The best shape of cluster for the Hubbard model with exchange on the face-centred cubic lattice at n = 8/5

Spin-½ electrons move on an infinite three-dimensional lattice. The bond vectors, in the lattice basis, are (1,0,0), (0,1,0), (0,0,1), (1,0,−1), (1,−1,0), (0,1,−1). Each site has twelve bonds.

  H = Σ_bonds [−t T_ij + J S_i·S_j] + Σ_sites U d_i,

with T_ij = Σ_σ (c†_iσ c_jσ + h.c.), n_i = n_i↑ + n_i↓, d_i = n_i↑ n_i↓ and S_i the spin at i. Here t = 1, J = 2 and U = 4. There are n = 8/5 electrons per site, and e is the ground-state energy per site.

Which of these clusters of five sites gives the highest lower bound on e? Sites are named by position, so 100 is the site at (1,0,0).
  (a) 001 002 010 110 111
  (b) 021 110 111 112 201
  (c) 001 002 010 020 101
  (d) 010 011 012 020 101
  (e) 001 002 010 101 110
  (f) 000 001 002 010 100
  (g) 001 002 010 011 100
  (h) 001 002 010 011 101
  (i) 010 011 100 101 110

Bounds are rounded outwards (lower ones down, upper ones up), and probabilities so that they add up to 1; a tiny safety margin can shift even round values. Gaps come from the printed numbers.

Averaging a ground state over the lattice's symmetries keeps its energy and gives equivalent terms equal means. So if a cluster operator h has the same total coefficient, for each type of term, as one cell of H − μ Σ n_i, then e − 1.6μ = ⟨h⟩, which is at least the lowest level λ of h over all sectors of particle number and Sᶻ. Each bound has its own best μ, and a cluster's means refer to a mixture of the lowest states of h with the right density. A cell has six bonds, so with the sites numbered as listed, equal weights are:
cluster | bonds | shape | weight of a bond | of a site
(a) | 12 13 34 45 | path | 3/2 | 1/5
(b) | 13 23 34 35 | star | 3/2 | 1/5
(c) | 12 13 15 25 34 | triangle, two dangling sites | 6/5 | 1/5
(d) | 12 14 23 24 25 | triangle, two dangling sites | 6/5 | 1/5
(e) | 12 13 14 24 35 45 | triangle, 4-ring | 1 | 1/5
(f) | 12 14 15 23 24 25 45 | four triangles, one dangling site | 6/7 | 1/5
(g) | 12 13 14 15 24 34 35 | three triangles | 6/7 | 1/5
(h) | 12 13 14 15 24 25 34 45 | five triangles | 3/4 | 1/5
(i) | 12 13 15 24 25 34 35 45 | four triangles | 3/4 | 1/5

Upper bounds come from trial states. Uncorrelated sites, filled at random so as to minimize just the on-site terms, have energy 2.4. A Hartree–Fock state with no appreciable local spins and about equal densities on all sites gives e ≤ 1.0814. Separate rods holding 13/24 of the bonds, in matrix-product states of bond dimension 50, give e ≤ 1.3355. A gap is the distance from a lower bound to 1.0814, relative to the energy 2.4 − 1.0814 = 1.3186 gained over the uncorrelated sites.

Each bound is at its best μ. N lists the particle numbers in one optimal mixture, with uncertified probabilities.
cluster | equal weights | optimized weights | gap | N | seconds
(a) | −3.7376 | −3.0930 | 317% | 8 | 0.1
(b) | −4.6385 | −3.0253 | 311% | 8 | <0.1
(c) | −2.4125 | −1.0176 | 159% | 6 (0.207), 7 (0.139), 8 (0.296), 9 (0.162), 10 (0.196) | 0.1
(d) | −2.7621 | −0.8945 | 150% | 6 (0.333), 8 (0.334), 10 (0.333) | 0.1
(e) | −2.2816 | −0.9534 | 154% | 6 (0.22), 7 (0.22), 8 (0.23), 10 (0.33) | 0.1
(f) | −0.7829 | −0.2533 | 101% | 6 (0.015), 7 (0.350), 8 (0.445), 10 (0.190) | 0.1
(g) | −1.1560 | −0.6721 | 133% | 7 (0.01), 8 (0.98), 10 (0.01) | 0.1
(h) | −0.8738 | −0.1991 | 97% | 7 (0.317), 8 (0.523), 10 (0.159), others (0.001) | 0.1
(i) | −1.1045 | −0.6720 | 133% | 8 | <0.1

Cluster (h) is best after optimization, while with equal weights (f) is best. Reweighting helps (d) most, by 1.8676.

The weights of (a), at μ = 15.79, round to
  h = −2.16(T_12 + T_45)/2 − 3.84(T_13 + T_34)/2 + 3.35(S_1·S_2 + S_4·S_5)/2 + 8.65(S_1·S_3 + S_3·S_4)/2 + 1.52(d_1 + d_4)/2 + 2.31(d_2 + d_5)/2 + 0.17 d_3 − 7.85(n_1 + n_4)/2 − 3.21(n_2 + n_5)/2 − 4.73 n_3.
With 0, 1, 2, … electrons the lowest levels are about 0.00, −7.16, −16.04, −20.65, −24.66, −26.61, −28.19, −28.347, −28.357, −27.77, −27.58. The proved minimum gives e ≥ −28.3570 + 15.79 × 1.6 = −3.0930.

The weights of (f), at μ = 10.63, round to
  h = −2.97(T_12 + T_24 + T_25)/3 − 2.84(T_14 + T_15 + T_45)/3 − 0.19 T_23 + 7.83(S_1·S_2 + S_2·S_4 + S_2·S_5)/3 + 2.14(S_1·S_4 + S_1·S_5 + S_4·S_5)/3 + 2.03 S_2·S_3 + 2.17(d_1 + d_4 + d_5)/3 − 0.53 d_2 + 2.36 d_3 − 5.74(n_1 + n_4 + n_5)/3 − 2.37 n_2 − 2.52 n_3.
The levels are about 0.00, −4.95, −11.00, −13.62, −15.11, −16.44, −17.264, −17.264, −17.260, −17.12, −17.260. The proved minimum gives e ≥ −17.2641 + 10.63 × 1.6 = −0.2561. A separate certificate, not shown, has less rounded coefficients, and its own minimum over all particle numbers gives −0.2533.

For (h), at μ = 10.5, h is the sum over rows of the coefficient times the average of the operators.
operators | equal share | mean at equal shares (uncertified) | optimized coefficient, rounded
T_ij, total −6:
  T_12, T_15, T_24, T_45 | 1/2 | 0.67 | −3.61
  T_13, T_34 | 1/4 | 0.84 | −0.46
  T_14 | 1/8 | −0.76 | −1.04
  T_25 | 1/8 | −0.45 | −0.89
d_i, total 4:
  d_1, d_4 | 2/5 | 0.49 | 2.52
  d_2, d_5 | 2/5 | 0.73 | −1.08
  d_3 | 1/5 | 0.63 | 2.56
S_i·S_j, total 12:
  S_1·S_2, S_1·S_5, S_2·S_4, S_4·S_5 | 1/2 | −0.05 | 6.17
  S_1·S_3, S_3·S_4 | 1/4 | −0.09 | 2.64
  S_1·S_4 | 1/8 | −0.19 | 2.47
  S_2·S_5 | 1/8 | −0.07 | 0.72
n_i, total −10.5:
  n_1, n_4 | 2/5 | 1.48 | −6.39
  n_2, n_5 | 2/5 | 1.72 | −1.23
  n_3 | 1/5 | 1.60 | −2.88
The levels are about 0.00, −5.17, −11.16, −14.02, −16.00, −16.58, −17.008, −16.999, −17.010, −16.79, −17.000. The proved minimum gives e ≥ −17.0101 + 10.5 × 1.6 = −0.2101. A separate certificate with less rounded coefficients gives −0.1991. Equal weights let ⟨T_13⟩ exceed ⟨T_14⟩ by 1.60, and the optimum brings both to about 0.27.

The gap 1.2805 of (h) splits among the terms of H by the difference of their uncertified means:
term | coefficient per site | mean in the bound | in the best trial state | part of the gap
T_ij | −6 | 0.2666 | 0.2360 | 0.184
d_i | 4 | 0.6010 | 0.6400 | 0.156
S_i·S_j | 12 | −0.0836 | −0.0052 | 0.941

Two shapes can share H, each adding its own λ. Pairing (h) with (a), (b), (c), (d), (e), (f), (g) or (i) gains nothing at this precision.

Result: −0.1991 ≤ e ≤ 1.0814, a gap of 97%. The lower bound comes from the separate certificate for cluster (h).

With U and J tripled, the optimized bounds become (a) −0.6583, (b) 0.2818, (c) 1.1399, (d) 1.5741, (e) 1.3342, (f) 2.4203, (g) 2.2787, (h) 2.6012 and (i) 2.4469, so the lead is unchanged.